Order of two Bloch levels at Γ in a body-centred cubic lattice with space group I4̄3d

A particle in the infinite continuum has H = −∇² + V, with

V = 5 C₁
C₁ = cos 2x sin y cos z + cyclic

Lengths are in units of a/2π and energies of (2πħ/a)²/2m, for a cube of side a. Reciprocal vectors G = (h, j, l) have integer entries with h + j + l even, and |G|² = h² + j² + l².

At Bloch vector k = (0, 0, 0), sector A is even under (x, y, z) → (−x + π, y, −z), and odd under (−y + 3π/2, −x + π/2, z + π/2) and (z + π/2, y + π/2, x + π/2). Sector B is even under (−y + 3π/2, −x + π/2, z + π/2), and odd under (−x + π, y, −z). Bound their lowest levels, E_A and E_B, and Δ = E_B − E_A. “+ cyclic” adds the two images, under x → y → z → x, of all the terms before it in its sum.

Bounds are rounded outwards (lower ones down, upper ones up). Percentages, and bounds on Δ for this V, come from the printed numbers.

Term by term V ≥ −(5×3) = −15, and subdividing the cell proves V ≥ v = −7.08.

Sector A has symmetrized waves of kinetic energy 2, 4, 10, …, of which six are needed.

function | kinetic energy t | mean square
f₁ = sin(x + y) + sin(x − y) + cyclic | 2 | 3
f₂ = cos 2x + cos 2y + cos 2z | 4 | 3/2
f₃ = cos 2x cos 2y cos 2z | 12 | 1/8
f₄ = sin 3x sin 2y cos z + cos 3x sin y sin 2z + cyclic | 14 | 3/4
f₅ = cos 3x cos 2y sin z + sin 3x cos y cos 2z + cyclic | 14 | 3/4
f₆ = cos 4x sin y cos z + cyclic | 18 | 3/8

C₁f₁ = (1/2) f₂ − (3/2) f₃ + (1/2) f₄
Vf₁ = 2.5 f₂ − 7.5 f₃ + 2.5 f₄
C₁f₂ = (1/4) f₁ + (1/2) f₅ + (1/2) f₆
Vf₂ = 1.25 f₁ + 2.5 f₅ + 2.5 f₆

So f₁ has energy θ = 2, and squared couplings (after normalization) w₂ = 2.5²/2 = 3.125, w₃ = 7.5²/24 = 2.34375 and w₄ = 2.5²/4 = 1.5625. Orthogonal to f₁ and f₂, H ≥ t + v ≥ 10 − 7.08 = 2.92. So E = 0.26 is a lower bound if the Schur complement of H − E on f₁ and f₂ is nonnegative. Each other function lowers that by at most the product of its couplings over t + v − E, which leaves 3 × [[a, b], [b, c]], with
a = 1.74 − 2.34375/4.66 − 1.5625/6.66 ≥ 1.002
c = 1.87 − 1.5625/6.66 − 0.78125/10.66 ≥ 1.562
b = 1.25
As a > 0 and ac ≥ b², E_A ≥ 0.26. From above, f₁ + u f₂ has energy (2 + 2.5 u + 2 u²)/(1 + 0.5 u²), and u = −0.82 gives E_A ≤ 0.97.

Sector B starts at t = 2, 6, 6, …, of which 16 are needed.

function | t | mean square
g₁ = cos x cos z + sin y sin z | 2 | 1/2
g₂ = cos 2x sin y sin z − cos x cos 2y cos z | 6 | 1/4
g₃ = sin 2x cos y cos z − sin x sin 2y sin z | 6 | 1/4
g₄ = cos x sin y cos 2z | 6 | 1/8
g₅ = sin 2x sin 2y | 8 | 1/4
g₆ = cos 2x sin 2z + cos 2y sin 2z | 8 | 1/2
g₇ = cos 3x sin y + cos x sin 3y | 10 | 1/2
g₈ = cos 3x cos z − sin 3y sin z | 10 | 1/2
g₉ = cos x cos 3z − sin y sin 3z | 10 | 1/2
g₁₀ = cos 3x cos 2y cos z + cos 2x sin 3y sin z | 14 | 1/4
g₁₁ = cos 3x sin y cos 2z − cos x sin 3y cos 2z | 14 | 1/4
g₁₂ = cos 2x sin y sin 3z + cos x cos 2y cos 3z | 14 | 1/4
g₁₃ = sin 2x cos y cos 3z + sin x sin 2y sin 3z | 14 | 1/4
g₁₄ = cos 3x cos 3z + sin 3y sin 3z | 18 | 1/2
g₁₅ = cos 3x cos 2y cos 3z − cos 2x sin 3y sin 3z | 22 | 1/4
g₁₆ = sin 2x sin 2y cos 4z | 24 | 1/8

C₁g₁ = (1/4) g₃ + (1/2) g₄ + (1/4) g₆ + (1/4) g₇ + (1/4) g₁₁ + (1/4) g₁₃
Vg₁ = 1.25 g₃ + 2.5 g₄ + 1.25 g₆ + 1.25 g₇ + 1.25 g₁₁ + 1.25 g₁₃
C₁g₄ = (1/8) g₁ + (1/8) g₂ + (1/8) g₅ + (1/8) g₈ + (1/8) g₉ − (1/8) g₁₀ − (1/8) g₁₂ + (1/8) g₁₄ − (1/8) g₁₅ + (1/8) g₁₆
Vg₄ = 0.625 g₁ + 0.625 g₂ + 0.625 g₅ + 0.625 g₈ + 0.625 g₉ − 0.625 g₁₀ − 0.625 g₁₂ + 0.625 g₁₄ − 0.625 g₁₅ + 0.625 g₁₆

Here θ = 2, and w₃ = 1.25²/2 = 0.78125, w₄ = 2.5²/4 = 1.5625, w₆ = 1.25² = 1.5625, w₇ = 1.25² = 1.5625, w₁₁ = 1.25²/2 = 0.78125 and w₁₃ = 1.25²/2 = 0.78125. Keeping g₁ and g₄, with E = −1.49 below 6 − 7.08:
a = 3.49 − 0.78125/0.41 − 1.5625/2.41 − 1.5625/4.41 − 1.5625/8.41 ≥ 0.396
c = 1.8725 − 0.1953125/0.41 − 0.1953125/2.41 − 0.78125/4.41 − 0.390625/8.41 − 0.390625/12.41 − 0.1953125/16.41 − (25/256)/18.41 ≥ 1.042
b = 0.625
As a > 0 and ac ≥ b², E_B ≥ −1.49. From above, g₁ + u g₄ has energy (2 + 1.25 u + 1.5 u²)/(1 + 0.25 u²), and u = −0.57 gives E_B ≤ 1.65.

So far −2.46 ≤ Δ ≤ 1.39, which leaves the order open. Now let P project on a sector's n functions of least kinetic energy, listed above or not. Ritz's upper bound ignores the rest. Schur's lower bound keeps the couplings to them, but lowers V to −7.08 among them. Aronszajn's lowers W = V + 7.08 ≥ 0 to WP(PWP)⁻¹PW, and also bounds the second level, which Temple's inequality needs.

sector | n | Ritz (upper) | Schur | Aronszajn | Temple | (upper − best lower)/splitting | time
A | 1 | 2.00 | −3.68 | −3.24 | no bound | 1565% | 4 ms
A | 3 | 0.97 | 0.23 | 0.34 | −0.51 | 188% | 5 ms
A | 7 | 0.657 | 0.601 | 0.606 | 0.500 | 15% | 4 ms
A | 16 | 0.6255 | 0.6226 | 0.6227 | 0.6067 | 0.84% | 5 ms
A | 36 | 0.6232437 | 0.6232349 | 0.6232351 | 0.6231298 | 0.0026% | 6 ms
A | 80 | 0.62323603 | 0.62323602 | 0.62323602 | 0.62323594 | 3.0×10⁻⁶% | 12 ms
B | 1 | 2.00 | −1.91 | −1.50 | no bound | 1045% | 4 ms
B | 5 | 1.48 | −0.42 | −0.13 | no bound | 481% | 4 ms
B | 16 | 0.987 | 0.944 | 0.946 | 0.781 | 12% | 5 ms
B | 40 | 0.9599 | 0.9576 | 0.9576 | 0.9415 | 0.69% | 8 ms
B | 94 | 0.958108 | 0.958091 | 0.958091 | 0.957860 | 0.0051% | 20 ms
B | 213 | 0.95809318 | 0.95809315 | 0.95809314 | 0.95809264 | 9.0×10⁻⁶% | 82 ms

Hence 0.33485712 ≤ Δ ≤ 0.33485716, and A is lower. Among all the levels at this k (uncertified), E_A is band 7 and E_B is shared by bands 8 to 10.

First-order perturbation theory gives Δ = 0, missing the splitting. Second order gives 2 − 3.125/2 − 2.34375/10 − 1.5625/12 ≈ 0.073 for A, which is provably too low, by about 164% of |Δ|. For B it gives 2 − 2.34375/4 − 1.5625/6 − 1.5625/8 − 1.5625/12 ≈ 0.828, which is provably too low, by about 39% of |Δ|.

With λV in place of V, the two unrounded second-order sums predict Δ ≈ 0.7552 λ².

λ | predicted | certified Δ
−1 | 0.755 | [0.334, 0.335]
0.25 | 0.0472 | [0.0434, 0.0435]
0.5 | 0.189 | [0.141, 0.142]
1 | 0.755 | [0.334, 0.335]
2 | 3.02 | [0.527, 0.528]
4 | 12.1 | [0.463, 0.464]